Two-mode Dicke model of 2 + 50 qubits with a direct dipole coupling

Qubits with Pauli matrices X, Y, Z form groups of N = 2 and 50, and Σₛ sums over group s. They couple to two untruncated modes through q = a + a†, q′ = b + b† and yₛ = ΣₛXᵢ/√Nₛ. In units of a's quantum,
H = a†a + 2.25b†b + 0.25Σ₁Zᵢ + 0.75Σ₂Zᵢ + 0.3qy₁ + 0.4qy₂ − 0.5q′y₁ + 0.2q′y₂ − 0.25y₁y₂.
Enclose the ground energy E over all spin sectors, and ⟨q²⟩.

Bounds are rounded outwards (lower ones down, upper ones up), and product states' energies are rounded up. Gaps come from the printed numbers.

With |A|² = A†A, a†a = |a − a†|²/4 + q²/4 − 1/2, so the commuting coordinates x = (q, q′, y₁, y₂) have the potential xᵀKx/4, with K = [1, 0, 0.6, 0.8; 0, 2.25, −1, 0.4; 0.6, −1, 0, −0.5; 0.8, 0.4, −0.5, 0]. The qubits' splittings are Δ = 0.5, 1.5. If each group were an oscillator (Holstein–Primakoff), the squared frequencies would be the eigenvalues of diag(1, 2.25, 0.5, 1.5)(K + diag(0, 0, 0.5, 1.5)), so z⁴ − 8.5625z³ + 17.78875z² − 4.4971875z − 3.355425 = 0 and z ≈ −0.309, 0.752, 2.63, 5.49. A negative root means that ⟨X⟩ = 0 is unstable at large N, so there is no estimate. A product state with ⟨X⟩ = 0.949, 0.187, and each mode in its best Gaussian state, gives E ≤ −38.381. Ritz's method on 19488 permutation-symmetric states about ⟨X⟩ = 0 gives E ≤ −38.522, a gain of C ≈ 0.141.

From below, subtract |A|²/4 for one operator A on each mode and each qubit, as if the ground state were a Gaussian in x.
For a: A = (a − a†) + 0.866q − 0.01q′ + 0.787y₁ + 0.37y₂. Its commutator leaves (0.866 − 1)/2 = −0.067.
For b: A = 1.5(b − b†) − 0.015q + 1.49q′ − 0.573y₁ + 0.161y₂. Its commutator leaves (2.235 − 2.25)/2 = −0.0075.
For a qubit of group 1: A = −icY + 1.272(X − y₁/√2) + (0.232q − 0.113q′ + 0.621y₁ − 0.132y₂)/√2. Its own X has the weight 1.272 + (0.621 − 1.272)/2 = 0.9465, so c = 0.5/0.9465 ≈ 0.52826 makes the commutator supply 0.25Z. In the sum over the group, Σ(X − y/√N)² = N − y² and its cross terms cancel, so the group costs 2(c² + 1.272²)/4 ≤ 0.949.
For a qubit of group 2: A = −icY + 1.238(X − y₂/√50) + (0.441q + 0.128q′ − 0.531y₁ + 1.162y₂)/√50. Its own X has the weight 1.238 + (1.162 − 1.238)/50 = 1.23648, so c = 1.5/1.23648 ≈ 1.2131, and the cost is 50(c² + 1.238²)/4 ≤ 37.554.
Let W's rows be the linear forms in x that end each A. What is left of K is
K + diag(0, 0, 1.272², 1.238²) − WᵀW = [0.001514, 0.000778, −0.000038, 0.000177; 0.000778, 0.000647, −0.000219, 0.000158; −0.000038, −0.000219, 0.002684, 0.000057; 0.000177, 0.000158, 0.000057, 0.002155].
That is positive semidefinite, with the nonzero pivots 0.0015, 2.5e-4, 0.0025, 0.0021, so E ≥ −0.067 − 0.0075 − 0.949 − 37.554 = −38.5775.

With more digits, and with parts of W left out:
restriction | lower bound | gap/C | time
no x in the modes' A (adiabatic) | −40.010 | 11 | 10 ms
W diagonal | −39.869 | 9.6 | 10 ms
no q or q′ in the qubits' A | −38.712 | 1.3 | 10 ms
no y in the modes' A | −38.974 | 3.2 | 10 ms
no restriction | −38.573 | 0.36 | 10 ms

Re-optimized squares give H + 0.05q² ≥ −38.404 and H − 0.05q² ≥ −38.89. Subtracting E ≤ −38.522 and dividing shows 2.36 ≤ ⟨q²⟩ ≤ 7.36 in the ground state, where a's vacuum has 1.

With one thing changed, and C taken afresh in each row:
change | product state's ⟨X⟩ | its energy | oscillator estimate | E | gap/C
mode–qubit couplings × 0.25 | 0, 0 | −38.00000 | −38.05605 | [−38.05161, −38.05115] | 0.0090
× 0.5 | 0, 0 | −38.0000 | −38.1511 | [−38.1143, −38.1118] | 0.022
× 0.75 | 0.813, 0.098 | −38.075 | unstable | [−38.254, −38.239] | 0.091
× 1.5 | 0.996, 0.646 | −41.710 | unstable | [−41.921, −41.812] | 1.1
× 2 | 0.999, 0.886 | −54.490 | unstable | [−54.664, −54.532] | 3.1
each N × 4 | 0.949, 0.187 | −153.524 | unstable | [−153.692, −153.625] | 0.66
each N × 20 | 0.949, 0.187 | −767.620 | unstable | [−767.781, −767.720] | 0.61